The mixture A₃B₂C in a one-dimensional trap, with contact forces

Three bosons A of mass 3, two bosons B of mass 4 and one particle C of mass 3 move in ℝ, each with p²/2m + ½mx² (ħ = ω = 1). A pair at distance r has V = −δ(r) for AA, V = 0.5δ(r) for AB, V = −2δ(r) for AC, V = −0.5δ(r) for BB and V = 0.5δ(r) for BC. E is the ground-state energy.

Bounds, including those on the pairs' levels, are rounded outwards (lower ones down, upper ones up). The gap and percentages come from the printed numbers.

The total mass is 9 + 8 + 3 = 20. Post's identity makes H − 1/2 a sum of pair terms ½wp² + ½kr² + V, with k = mm′/20 and w = (m + m′)²/(20mm′). For gδ(r) the lowest level is η√(wk), where 2Γ(¾ − η/2)/Γ(¼ − η/2) = −γ and γ = g/(w³k)^¼.
pair | number | k | w | √(wk) | γ | η | level ≥
AA | 3 | 9/20 | 1/5 | 0.3000 | −4.08248 | −8.3184 | −2.4956
AB | 6 | 3/5 | 49/240 | 0.3500 | 1.8704 | 1.0655 | 0.3729
AC | 3 | 9/20 | 1/5 | 0.3000 | −8.16497 | −33.3296 | −9.9989
BB | 1 | 4/5 | 1/5 | 0.4000 | −1.76777 | −1.4914 | −0.5966
BC | 2 | 3/5 | 49/240 | 0.3500 | 1.8704 | 1.0655 | 0.3729
So E ≥ 0.5 − 3 × 2.4956 + 6 × 0.3729 − 3 × 9.9989 − 0.5966 + 2 × 0.3729 = −34.5969.

The internal kinetic energy of A₃ and B₂ can be reshared, since any normalized mix of pᵢ − P/N, pⱼ − P′/N′ and two species' relative momentum is conjugate to r, with P and P′ their total momenta. A share s from N bosons of total mass M gives like pairs w = 4s/M, and n unlike pairs √w = Σ√(s(N − 1)²/Mn) + √((M + M′)²/20MM′n). A gives 0.459 (was 9/20) to AA, 0.001 (was 2/5) to AB and 0.54 (was 3/20) to AC; B gives 0.249 (was 9/20) to AB, 0.706 (was 2/5) to BB and 0.045 (was 3/20) to BC (80 ms to optimize).
pair | w, rounded down | √(wk) | γ | η | level ≥
AA | 0.459 × 4/9 ≥ 0.20400 | 0.30299 | −4.022298 | −8.07409 | −2.4464
AB | [√(0.001 × 2/27) + √(0.249 × 1/48) + √(289/8640)]² ≥ 0.069443 | 0.20412 | 4.1996 | 1.26309 | 0.2578
AC | [√(0.54 × 4/27) + √(4/45)]² ≥ 0.33754 | 0.389735 | −5.5142053 | −15.195024 | −5.9221
BB | 0.706 × 1/2 ≥ 0.35300 | 0.5314 | −1.15443 | −0.5336 | −0.2836
BC | [√(0.045 × 1/16) + √(121/960)]² ≥ 0.16651 | 0.3161 | 2.1795 | 1.1072 | 0.3499
Now E ≥ 0.5 − 3 × 2.4464 + 6 × 0.2578 − 3 × 5.9221 − 0.2836 + 2 × 0.3499 = −22.6425.

From above take exp(−½Σar²), with a = 10 for AA, 0.14 for AB, 16 for AC, 2.2 for BB and 0.14 for BC. A pair has ⟨r²⟩ = (1/2)R and ⟨δ⟩ = 1/√(πR), where R is its resistance in a network of conductances a. Modes within A have stiffness 3 × 10 + 2 × 0.14 + 1 × 16 = 46.28 and within B have stiffness 3 × 0.14 + 2 × 2.2 + 1 × 0.14 = 4.96. Energies are rounded up.
pair | R | (1/4)a(1/m + 1/m′) | (1/4)kR | ⟨V⟩ | all such pairs
AA | 2/46.28 ≈ 0.043215 | 1.6667 | 0.0049 | −2.7139 | −3.1269
AB | (2/3)/46.28 + (1/2)/4.96 + 1/1.11838 ≈ 1.0094 | 0.0205 | 0.1515 | 0.2808 | 2.7168
AC | (2/3)/46.28 + 1/48.21 ≈ 0.035148 | 2.6667 | 0.0040 | −6.0187 | −10.0440
BB | 2/4.96 ≈ 0.4032 | 0.2750 | 0.0807 | −0.4442 | −0.0885
BC | (1/2)/4.96 + 1/1.106 ≈ 1.005 | 0.0205 | 0.1508 | 0.2814 | 0.9054
With the centre of mass, E ≤ −9.1372.

So −22.6425 ≤ E ≤ −9.1372. The gap 13.5053 is 47% of the trial state's Σ|⟨V⟩| = 28.9, and resharing closed 47% of Post's. Gaussians of the unrounded widths overshoot the reshared levels by totals of 2.7526 for AA, 1.1502 for AB, 6.9248 for AC, 0.1390 for BB and 0.2474 for BC, leaving 2.2913 for the trial state's extra kinetic energy and rounding. Attraction wins, as E is below the free 3. Without the trap this state has internal energy −10.955 or less, so some of the atoms bind by themselves.

Changing only AB gives:
V for AB | A's share to AB | Post | reshared | upper
−0.5δ(r) | 0.057 | −40.373 | −31.168 | −14.852
0.25δ(r) | 0.001 | −34.997 | −22.840 | −10.044
δ(r) | 0.002 | −34.233 | −22.501 | −7.597